Free energy of equilibrium polymers with rings on the square lattice

Each edge of the infinite square lattice is empty (0) or carries a bond (1). A vertex has Boltzmann weight 1 with no bond or one bond; 2 with two bonds in line; 3 with two bonds at a right angle; and is otherwise forbidden. Bound κ = lim Z^(1/N), where Z sums these weights on a rectangle of N vertices, with the outgoing edges free. The free energy per vertex is −kT ln κ.

Bounds are rounded outwards (lower ones down, upper ones up), and the gaps between them come from the printed numbers.

Let λₙ and μₙ be the growth factors of Z per row on an open strip and on a cylinder, with rows of n vertices. Building Z column by column instead uses a matrix S that is symmetric, because the weights are mirror symmetric. Rayleigh's principle for S, with half of a strip as trial vector, gives κ^(n−m) ≥ λₙ/λₘ for even m < n, and tr Sⁿ gives κⁿ ≤ μₙ for even n (Calkin–Wilf).

Each growth factor is the top eigenvalue of a transfer matrix T, in which a row stands for the n edges that lead to the next. Rows equivalent under spatial symmetry form one class. Entry (i, j) sums the weights of all rows of class j that can follow one of class i. Rows that are forbidden, or that nothing can follow, are left out.

With no vertices a row is one free edge, so λ₀ = 2.
Strip of 1, on 0, 1: T = [5 7; 7 2], so λ₁ = (7 + √205)/2 ≈ 10.659.
Strip of 2, on 00, 01, 11: T = [13 34 25; 17 29 8; 25 16 4] has the characteristic factor x³ − 46x² − 786x + 6993, so λ₂ ≈ 57.547.
Cylinder of 2, joined both ways round, on 00, 01, 11: T = [7 14 19; 7 21 2; 19 4 4] has the characteristic factor x³ − 32x² − 208x + 6377, so μ₂ ≈ 32.333.
Strip of 3, on 000, 001, 010, 011, 101, 111: T = [34 88 40 124 58 88; 44 68 62 110 14 26; 40 124 8 32 88 32; 62 110 16 40 26 16; 58 28 88 52 4 4; 88 52 32 32 4 8] maps (49, 39, 38, 34, 30, 29) to (15126, 12078, 11756, 10540, 9282, 8996), so 15126/49 ≤ λ₃ ≤ 8996/29. Numerically, λ₃ ≈ 309.51.
Cylinder of 3, on 000, 001, 011, 111: T = [18 60 102 28; 20 72 44 20; 34 44 44 4; 28 60 12 8] maps (36, 28, 24, 21) to (5364, 4212, 3596, 3144), so 5364/36 ≤ μ₃ ≤ 4212/28. Numerically, μ₃ ≈ 149.88.
Strip of 4, on 0000, 0001, 0010, 0011, 0101, 0110, 0111, 1001, 1011, 1111: T = [89 230 206 322 274 157 430 149 422 313; 115 175 298 269 245 215 371 34 124 98; 103 298 177 255 243 44 140 211 369 104; 161 269 255 333 114 88 148 74 126 52; 137 245 243 114 321 52 112 50 114 16; 157 430 88 176 104 16 64 313 208 64; 215 371 140 148 112 32 80 98 68 32; 149 68 422 148 100 313 196 8 32 40; 211 124 369 126 114 104 68 16 48 8; 313 196 208 104 32 64 64 40 16 16] maps (55, 44, 43, 38, 33, 38, 32, 35, 30, 28) to (91516, 72842, 71616, 63978, 54867, 63102, 53631, 58783, 49830, 46599), so 72842/44 ≤ λ₄ ≤ 63978/38. Numerically, λ₄ ≈ 1666.6.
Cylinder of 4, on 0000, 0001, 0011, 0101, 0111, 1111: T = [47 212 332 134 388 199; 53 243 238 111 301 38; 83 238 307 52 108 40; 67 222 104 203 84 4; 97 301 108 42 92 8; 199 152 160 8 32 16] maps (57, 45, 40, 32, 33, 31) to (48760, 38139, 34189, 27361, 28022, 26391), so 38139/45 ≤ μ₄ ≤ 48760/57. Numerically, μ₄ ≈ 851.44.

Each eigenvalue lies between a Rayleigh quotient and the largest ratio (Tv)ᵢ/vᵢ of a positive vector (Collatz–Wielandt), and what follows uses those enclosures unrounded, or the exact values. The table skips some odd n, takes the best m, and gives the least gap so far in ln κ over the estimated entropy, Δ ≈ 0.963 per vertex.
n | m | κ ≥ | κ ≤ | gap/Δ | time
1 | 0 | 5.3294 | – | – | <0.01 s
2 | 0 | 5.3640 | 5.6863 | 6.1% | <0.01 s
3 | 2 | 5.3784 | – | 5.8% | <0.01 s
4 | 2 | 5.3815 | 5.4019 | 0.39% | <0.01 s
5 | 4 | 5.3828 | – | 0.37% | <0.01 s
6 | 4 | 5.3831 | 5.3849 | 0.035% | <0.01 s
8 | 6 | 5.38327 | 5.38345 | 0.0035% | <0.01 s
10 | 8 | 5.383290 | 5.383309 | 0.00037% | 0.01 s
12 | 10 | 5.3832916 | 5.3832938 | 4.2×10⁻⁵% | 0.05 s
14 | 12 | 5.38329179 | 5.38329206 | 5.2×10⁻⁶% | 0.2 s
16 | 14 | 5.383291801 | 5.383291836 | 6.8×10⁻⁷% | 0.7 s

Parity matters here: λ₂/λ₁ = 5.399 exceeds κ and μ₃^(1/3) = 5.312 is below κ. The trial vector may also weight the states 0, 1 along each side of the strip: (6, 5) lifts √(λ₂/λ₀) from 5.3640 to 5.3810, and (6, 5) lifts √(λ₄/λ₂) from 5.381585 to 5.383232.

Altogether 1.6833000459 ≤ ln κ ≤ 1.6833000525. With all weights raised to the powers 1 ∓ 0.0002, μ₁₆ gives κ ≤ 5.382516447 and κ ≤ 5.384067392. As ln κ is convex in that power, chords to κ ≥ 5.383291801 bound its slope, the mean log weight per vertex: 0.72020 ≤ ⟨ln w⟩ ≤ 0.72032. So the entropy has 0.96298 ≤ ln κ − ⟨ln w⟩ ≤ 0.96311.